The saturation field of the spin-1 Heisenberg J₁–J₃ chain with biquadratic exchange

Each site n ∈ ℤ has a spin Sₙ of length 1 (ħ = 1), and

H = H₀ − h Sᶻ_total, with H₀ = Σₙ [Sₙ·Sₙ₊₁ − 0.5 [Sₙ·Sₙ₊₃ + (Sₙ·Sₙ₊₁)²] + 0.25 (Sₙ·Sₙ₊₃)²].

Bracket h_sat, the least h at which the polarized state is a ground state.

Bounds and percentage ranges are rounded outwards (lower ends down, upper ends up), but values after ≈ are rounded to the nearest. Excesses come from the printed numbers.

The polarized state has ⟨H₀⟩ = 1 − 2 × 0.5 × 1 + 0.25 × 1 = 0.25 per site. A magnon (one spin lowered by a step) of momentum k costs h + T(k), with T(k) = −1 + 2 cos k − cos 3k.

With u = cos k, h + T = h − 4u³ + 5u − 1. This is h at k = 0 and h − 2 at k = π. Over all k, the largest root in h occurs at k ≈ 0.723π. Below it a magnon lowers the energy, so h_sat ≥ h₁ = (9 + 5√15)/9 ≈ 3.15166.

N magnons that change H₀ by E prove h_sat ≥ −E/N. A site named twice is lowered twice. On Bloch sums of the magnon pairs S₁S₁, S₁S₂, S₁S₄ and S₁S₅ with momentum 0, H₀ changes by [[−3, 3, −1.5, 0], [3, −1.5, 0, −1], [−1.5, 0, −2.25, 2], [0, −1, 2, −2]], with lowest level at most −6.1728, so h_sat ≥ 3.0864, not yet above h₁. Each row below limits the span from the first magnon to the last, in sites, which cramps the larger N.

N | greatest span | states | momentum | mean span | h_sat ≥ | above h₁?
2 | 48 | 49 | 0 | 3.4 | 3.2471 | yes
3 | 24 | 324 | 0.73π | 8.2 | 3.2369 | yes
4 | 12 | 430 | 0 | 6.8 | 3.2212 | yes
5 | 8 | 378 | π | 6.6 | 3.0767 | no
6 | 6 | 216 | 0 | 5.6 | 2.8042 | no

The two magnons favour S₁S₁ (26%), S₁S₄ (20%) and S₁S₅ (16%), with the rest spread over other configurations. A matrix-product state of bond dimension 16 has ⟨H₀⟩ ≤ −0.78211 and ⟨Sᶻ⟩ ≥ 0.68600 per site, which gives h_sat ≥ (0.25 + 0.78211)/(1 − 0.68600) ≥ 3.2869.

From above, H is the sum of the translates of

K = (1/3) (S₁·S₂ + S₂·S₃ + S₃·S₄) − (1/2) S₁·S₄ − (1/6) [(S₁·S₂)² + (S₂·S₃)² + (S₃·S₄)²] + (1/4) (S₁·S₄)² − h[(1/4) (Sᶻ₁ + Sᶻ₂ + Sᶻ₃ + Sᶻ₄)],

whose polarized state lies below all its states with 1, 2, 3 and 4 magnons beyond h ≈ 4.257, 4.8251, 3.243 and 2.837 respectively (no larger number needs more than the highest of these), so h_sat ≤ 4.826. Longer runs of sites, and added terms that cancel between translates, give these upper bounds:

cluster | equal shares | best terms added | excess over 3.2869 | time
S₁…S₄ | 4.826 | 3.505 | 6.6% | 0.1 s
S₁…S₅ | 4.273 | 3.423 | 4.1% | 0.3 s

So 3.2869 ≤ h_sat ≤ 3.423, which exceeds h₁ by 4.2 to 8.7%. The lower bound comes from the matrix-product state, and the upper from the row S₁…S₅, by separate certificates that are not printed.

With coupling g on (Sₙ·Sₙ₊₃)², and 2, 3 and 4 magnons kept within spans of only 32, 16 and 10 sites, which can understate or hide their binding:

g | h₁ | reached at | from 2 to 4 magnons | best upper bound on S₁…S₅
0.125 | (9 + 5√15)/9 ≈ 3.1517 | k ≈ 0.723π | 3.2725 (N = 2) | 3.4449
0.375 | (9 + 5√15)/9 ≈ 3.1517 | k ≈ 0.723π | 3.2306 (N = 2) | 3.4067
0.5 | (9 + 5√15)/9 ≈ 3.1517 | k ≈ 0.723π | 3.2195 (N = 2) | 3.3946
0.75 | (9 + 5√15)/9 ≈ 3.1517 | k ≈ 0.723π | 3.2058 (N = 2) | 3.3792
1 | (9 + 5√15)/9 ≈ 3.1517 | k ≈ 0.723π | 3.1978 (N = 2) | 3.3726